An exciton in a spherical nanocrystal with an ionized donor

An electron (1) and a hole (2) have the mass ratio m₂/m₁ = 3. In excitonic units, without image forces, H = −0.375∇₁² − 0.125∇₂² − 1/r₁ + 1/r₂ − 1/r₁₂, in the continuum ball r < 1.5, with ψ = 0 at its wall. Enclose E, the lowest L = 0 level.

Bounds are rounded outwards (lower ones, floors and orbital energies down, and upper ones and Ritz values up). Gaps and differences come from the printed numbers.

With T₁ and T₂ the kinetic terms, 0.4T₁ + 0.04T₂ − 1/r₁₂ is hydrogen-like with 1/μ = 0.31, so it's at least −μ/2 ≥ −1.613. The rest, with 0.6T₁ and 0.96T₂, has independent particles. Their orbitals, bounded by local energies and named as in hydrogen, put floors under the first levels. The last column is an estimate from above, from the largest basis below.
level | orbitals | their energies | floor | Ritz value
1 | 1s 1s | −1.010, 1.887 | −0.736 | 0.497
2 | 1s 2s | −1.010, 3.959 | 1.336 | 2.497
3 | 2p 2p | 0.732, 2.243 | 1.362 | 3.032
4 | 2s 1s | 1.781, 1.887 | 2.055 | 5.250
5 | 3d 3d | 2.214, 2.833 | 3.434 | 5.448
Given a floor ρ under level 2, Temple's inequality is E ≥ ⟨H⟩ − variance/(ρ − ⟨H⟩) for ⟨H⟩ < ρ. Lehmann's method optimizes it, and can use any later floor that exceeds the previous level's Ritz value, as at level 2.

Let x₁, x₂ and x₁₂ be the distances in units of the radius. Trial functions are (1 − x₁)(1 − x₂) times a polynomial Q in them.
Q = 1 has, in the unit ball, ⟨−½∇₁²⟩ = 5, ⟨−½∇₂²⟩ = 5, ⟨1/x₁⟩ = 5/2, ⟨1/x₂⟩ = 5/2 and ⟨1/x₁₂⟩ = 25/14. In H these count 1/3, 1/9, −2/3, 2/3 and −2/3 times. So ⟨H⟩ ≈ 1.6667 + 0.5556 − 1.6667 + 1.6667 − 1.1905, and E ≤ 1.032. With variance 3.986, Temple subtracts 3.986/0.3042: E ≥ −12.1, which is weaker than level 1's floor.
Q = 4 − 2x₁ + 6x₂ − 3x₁₂ has ⟨−½∇₁²⟩ = 43593/7736, ⟨−½∇₂²⟩ = 43989/7736, ⟨1/x₁⟩ = 22661/7736, ⟨1/x₂⟩ = 15845/7736 and ⟨1/x₁₂⟩ = 15595/7736. So ⟨H⟩ ≈ 1.8784 + 0.6318 − 1.9529 + 1.3655 − 1.3439, and E ≤ 0.579. With variance 1.138, Temple subtracts 1.138/0.7571: E ≥ −0.93, which is weaker than level 1's floor.
Q = 5 − 4x₁ + 24x₂ − 9x₁₂ + 4x₁² − 7x₁x₂ − 8x₂² − x₁x₁₂ − 6x₂x₁₂ + 5x₁₂² has ⟨−½∇₁²⟩ ≈ 6.06739, ⟨−½∇₂²⟩ ≈ 5.68370, ⟨1/x₁⟩ ≈ 3.08888, ⟨1/x₂⟩ ≈ 2.05749 and ⟨1/x₁₂⟩ ≈ 2.18955. So ⟨H⟩ ≈ 2.0225 + 0.6315 − 2.0593 + 1.3717 − 1.4597, and E ≤ 0.507. With variance 0.2150, Temple subtracts 0.2150/0.8293: E ≥ 0.247.

All Q up to a given degree, with gaps relative to ⟨1/r₁₂⟩ ≈ 1.44:
degree | functions | level whose floor is used | Lehmann lower | Ritz upper | relative gap | seconds, given the integrals
0 | 1 | 2 | −13 | 1.04 | 9.8 | 0.006
1 | 4 | 2 | −0.9 | 0.579 | 1.0 | 0.006
2 | 10 | 2 | 0.31 | 0.5053 | 0.14 | 0.007
3 | 20 | 2 | 0.471 | 0.49727 | 0.018 | 0.007
4 | 35 | 2 | 0.4922 | 0.49639 | 0.0029 | 0.008
5 | 56 | 2 | 0.49565 | 0.496301 | 4.5e-4 | 0.01
7 | 120 | 2 | 0.496244 | 0.4962904 | 3.2e-5 | 0.02
9 | 220 | 2 | 0.4962823 | 0.4962901 | 5.4e-6 | 0.05
The first of these printed bounds to beat the floor −0.736 is at degree 2.

At degree 5, keeping only some powers of x₁₂, with the best Ritz value standing for E:
powers | functions | Lehmann | Ritz | E − Lehmann | Ritz − E
0 only | 21 | −0.13 | 0.61 | 0.63 | 0.11
0, 2, 4 | 34 | −0.04 | 0.520 | 0.54 | 0.024
0, 1 | 36 | 0.25 | 0.509 | 0.25 | 0.013

The best function's kinetic energies are 2.017 and 0.6408, and the central charge contributes −2.065 and 1.347 (uncertified). As the radius varies:
radius | lower | upper
0.9 | 3.57957 | 3.57958
1.2 | 1.42278 | 1.42279
1.5 | 0.49628 | 0.49630
1.8 | 0.03185 | 0.03187